The head of the 3 ← 0 band of ¹³⁸La²H

For the ¹Σ⁺ state of ¹³⁸La²H, let ρ = r/(2.052 Å) > 0 be the scaled bond length and z = 1 − 1/ρ. At rotational quantum number J, in cm⁻¹,

H_J = 2.017(−d²/dρ² + J(J + 1)/ρ²) + V, V = 131400z² − 20000z³ − 122000z⁴ − 89000z⁵ + 440000z⁶.

The constant B = 2.017 belongs to the reduced mass 1.9851 u. V was fitted to CCSD(T)/def2-TZVPP energies from 1.60 to 2.99 Å (rms error 10 cm⁻¹ about its unrounded minimum) and made to keep a single well outside that range; the rounded numbers define H_J.

Its eigenvalues are E(v, J), v = 0, 1, …. The R branch has lines R(J) = E(3, J + 1) − E(0, J). Find a J at which they stop rising and turn back, and prove it. All claims are about this model, not about experiment.

Bounds, including derived ones, are rounded outwards (lower ones down, upper ones up). Widths come from the rounded bounds, not all of which are printed.

An uncertified grid solution has rotational constants B₀ = 2.00325 and B₃ = 1.92002. With m = J + 1 the lines are then near 2973.34 + 3.92327m − 0.08323m², highest at J ≈ 22.6. The centrifugal term −4Dm³, with D = 2.017²/131400 = 3.10×10⁻⁵, moves this to 21.4, and the grid's own lines peak at J = 21. A proof needs opposite signs for

R(21) − R(20) = E(3, 22) − E(3, 21) − E(0, 21) + E(0, 20),
R(22) − R(21) = E(3, 23) − E(3, 22) − E(0, 22) + E(0, 21).

Upper bounds alone decide neither. Sharp lower bounds up to v = 3 need a rough one on v = 4. Sturm's theorem gives V ≥ 106600(z + 0.001)² − 1 on z < 1. This Kratzer potential has the exact levels 106600·1.001²·(1 − g/n²) − 1, with g = 106600/2.017 = 52850.7685 and n = v + ½ + √(g + (J + ½)²). Hence E(4, 20) ≥ 4856 (n = 235.305153), E(4, 21) ≥ 4934 (n = 235.396121), E(4, 22) ≥ 5017 (n = 235.491382) and E(4, 23) ≥ 5103 (n = 235.590931).

At J = 22, the 4 functions ρ^(251.4 + k) exp(−245ρ), k = 0, 1, 2, 3, have Ritz values θ = 1518.05301, 2514.30715, 3491.33171, 4449.53677, rounded up. The residuals (H − θᵢ)φᵢ of the Ritz vectors have the Gram matrix

G ≈ [2.655303, −19.20455, −8.660179, 4.595841; −19.20455, 156.0390, −16.10740, 0.2770066; −8.660179, −16.10740, 399.0876, −93.81321; 4.595841, 0.2770066, −93.81321, 756.8081].

The distances to 5017 are d = 3498.947, 2502.693, 1525.668, 567.4632. Lehmann's lower bounds are the eigenvalues of the matrix form of Temple's formula,

θᵢδᵢⱼ − Gᵢⱼ/√(dᵢdⱼ) ≈ [1518.05225, 0.00649, 0.00375, −0.00326; 0.00649, 2514.24480, 0.00824, −0.00023; 0.00375, 0.00824, 3491.07013, 0.10082; −0.00326, −0.00023, 0.10082, 4448.20310],

namely E(0, 22) ≥ 1518.05224, E(1, 22) ≥ 2514.24479, E(2, 22) ≥ 3491.07011 and E(3, 22) ≥ 4448.20311.

The table's first two rows take their upper bounds from ρ^251.4 to ρ^254.4, times exp(−245ρ), and each later row adds one power at either end. Widths of enclosures are relative to 2B = 4.034, the spacing of lines near the band's origin. Bounds that are not printed are kept to 6 decimals. Lehmann's times leave out optimizing the Kratzer potential and the exponents.

lower bounds | width of E(0, 22) | width of E(3, 22) | R(21) − R(20) | R(22) − R(21) | time
Kratzer | 1220% | 7490% | [−352, 352] | [−352, 352] | 200 ms
Lehmann, 4 functions | 0.019% | 33% | [−1.4, 1.7] | [−1.7, 1.7] | 20 ms
Lehmann, 6 functions | 0.00025% | 29% | [−1.0, 1.4] | [−1.2, 1.2] | 30 ms
Lehmann, 8 functions | 5.0×10⁻⁵% | 0.044% | [0.1719, 0.1750] | [−0.0115, −0.0070] | 40 ms
Lehmann, 10 functions | 2.5×10⁻⁵% | 0.011% | [0.17317, 0.17411] | [−0.00936, −0.00847] | 40 ms
Lehmann, 12 functions | 2.5×10⁻⁵% | 2.5×10⁻⁵% | [0.173628, 0.173633] | [−0.008930, −0.008926] | 50 ms

Both signs are first decided with 8 functions. The last row gives

J | E(0, J) | E(3, J + 1) | R(J)
20 | [1348.215762, 1348.215763] | [4366.096604, 4366.096606] | [3017.880841, 3017.880844]
21 | [1431.215517, 1431.215518] | [4449.269990, 4449.269991] | [3018.054472, 3018.054474]
22 | [1518.052324, 1518.052325] | [4536.097869, 4536.097870] | [3018.045544, 3018.045546]

So the R branch of ¹³⁸La²H turns back at J = 21, about 44.7 cm⁻¹ above the band's origin. The rigid estimate 22.6 is 2 lines too late, and the corrected one, 21.4, names the right line.

Gaps and ratios use the printed bounds unless stated. Intermediate decimals and uncertified values are each rounded from full precision, but the formula for the lines and both estimates of J use the printed constants.